The size of the ground state of a harmonic trap with a Gaussian plug, from energies alone

In the continuum in three dimensions, H = −½∇² + V(r) (ħ = 1, unit mass), with V(r) = r²/2 + e^(−0.5r²). Without its wavefunction, bound the ground state's kinetic energy ⟨T⟩, ⟨r²⟩, ⟨1/r⟩, the probability P of r < 1.5, and the polarizability α, defined by the second-order shift −½αF² under a potential Fz. Each gap is relative to the middle of its interval.

Bounds are rounded outwards (lower ones down, upper ones up), and the least transition energy Δ is rounded down. Gaps and other percentages come from the printed numbers.

Validated node counts give 2.0162469 < E < 2.016247 for the ground state, and put the lowest p level above 2.8426279. So every dipole transition costs at least Δ = 0.82638. The Thomas–Reiche–Kuhn sum Σ(Eₙ − E)|⟨n|z|0⟩|² = 0.5 then gives ⟨r²⟩ ≤ 1.5/Δ ≤ 1.8152 and ⟨T⟩ ≥ 3Δ/4 ≥ 0.61978 (Bertlmann–Martin).

For any f, the ground-state energy E(δ) of H + δf is concave in δ, with slope ⟨f⟩ at 0. So ⟨f⟩ lies between (E(δ) − E)/δ and (E − E(−δ))/δ, which need only lower bounds on E(±δ) and the upper bound on E. A numerical wavefunction was used to choose the size of δ, but any δ gives valid bounds.

For f = T, which changes the mass:
δ | E(δ) above | lower | E(−δ) above | upper | gap
0.1 | 2.07737 | 0.611 | 1.95254 | 0.638 | 4.3%
0.02 | 2.0286671 | 0.6210 | 2.0037238 | 0.6262 | 0.83%
0.004 | 2.0187391 | 0.6230 | 2.0137506 | 0.6241 | 0.18%

For f = r²:
δ | E(δ) above | lower | E(−δ) above | upper | gap
0.05 | 2.10424 | 1.75 | 1.92275 | 1.87 | 6.6%
0.01 | 2.034257 | 1.801 | 1.998017 | 1.823 | 1.2%
0.002 | 2.0198663 | 1.8096 | 2.0126187 | 1.8142 | 0.25%

For f = 1/r:
δ | E(δ) above | lower | E(−δ) above | upper | gap
0.1 | 2.11566 | 0.994 | 1.91404 | 1.023 | 2.9%
0.02 | 2.0363469 | 1.0049 | 1.9960354 | 1.0106 | 0.57%
0.004 | 2.0202758 | 1.0072 | 2.0122136 | 1.0084 | 0.12%

For P, f is 1 inside r = 1.5 and 0 outside:
δ | E(δ) above | lower | E(−δ) above | upper | gap
0.1 | 2.08577 | 0.695 | 1.94509 | 0.712 | 2.4%
0.02 | 2.0302847 | 0.7018 | 2.0021443 | 0.7052 | 0.48%
0.004 | 2.0190597 | 0.70317 | 2.0134315 | 0.70388 | 0.10%

From ⟨T⟩ ≤ 0.6241, Heisenberg's inequality gives ⟨r²⟩ ≥ 1.125/⟨T⟩ ≥ 1.8025, and its Coulomb version gives ⟨1/r⟩ ≤ √(⟨T⟩/0.5) ≤ 1.1173. The first is exact for a Gaussian and the second for an exponential. At the uncertified true values, ⟨T⟩ ≈ 0.62356, ⟨r²⟩ ≈ 1.8119 and ⟨1/r⟩ ≈ 1.0078, these two inequalities miss by 0.43% and 11%, while the sum rule misses ⟨r²⟩ by 0.18% and ⟨T⟩ by 0.61%.

Altogether 1.8096 ≤ ⟨r²⟩ ≤ 1.8142. Since α = 2Σ|⟨n|z|0⟩|²/(Eₙ − E), Cauchy–Schwarz with the sum rule gives α ≥ ⟨r²⟩²/2.25 ≥ 1.4554 (Kirkwood), and replacing each denominator by Δ gives α ≤ 2⟨r²⟩/(3Δ) ≤ 1.4636.

The same steps for other parameters, each with its own small δ:
- V = r²/2 + e^(−2r²) has Δ = 0.88482 and 0.6636 ≤ ⟨T⟩ ≤ 0.6712, so 1.676 ≤ ⟨r²⟩ ≤ 1.696, which miss the uncertified 1.6906 by 0.86% and 0.32%. Concavity gives ⟨r²⟩ ≥ 1.688, so 1.26 ≤ α ≤ 1.28.
- V = r²/2 + 5e^(−0.5r²) has Δ = 0.38576 and 0.2893 ≤ ⟨T⟩ ≤ 0.4305, so 2.613 ≤ ⟨r²⟩ ≤ 3.889, which miss the uncertified 3.5694 by 27% and 9.0%. Concavity gives ⟨r²⟩ ≥ 3.567, so 5.65 ≤ α ≤ 6.73.
- V = r²/2 + 5e^(−2r²) has Δ = 0.61551 and 0.4616 ≤ ⟨T⟩ ≤ 0.571, so 1.970 ≤ ⟨r²⟩ ≤ 2.438, which miss the uncertified 2.3246 by 15% and 4.9%. Concavity gives ⟨r²⟩ ≥ 2.323, so 2.39 ≤ α ≤ 2.65.
- V = r²/2 + 20e^(−0.5r²) has Δ = 0.16766 and 0.1257 ≤ ⟨T⟩ ≤ 0.5769, so 1.950 ≤ ⟨r²⟩ ≤ 8.947, which miss the uncertified 6.7985 by 71% and 32%. Concavity gives ⟨r²⟩ ≥ 6.797, so 20.5 ≤ α ≤ 35.6.
- V = r²/2 + 20e^(−2r²) has Δ = 0.38421 and 0.2881 ≤ ⟨T⟩ ≤ 0.6436, so 1.747 ≤ ⟨r²⟩ ≤ 3.905, which miss the uncertified 3.3138 by 47% and 18%. Concavity gives ⟨r²⟩ ≥ 3.312, so 4.87 ≤ α ≤ 6.78.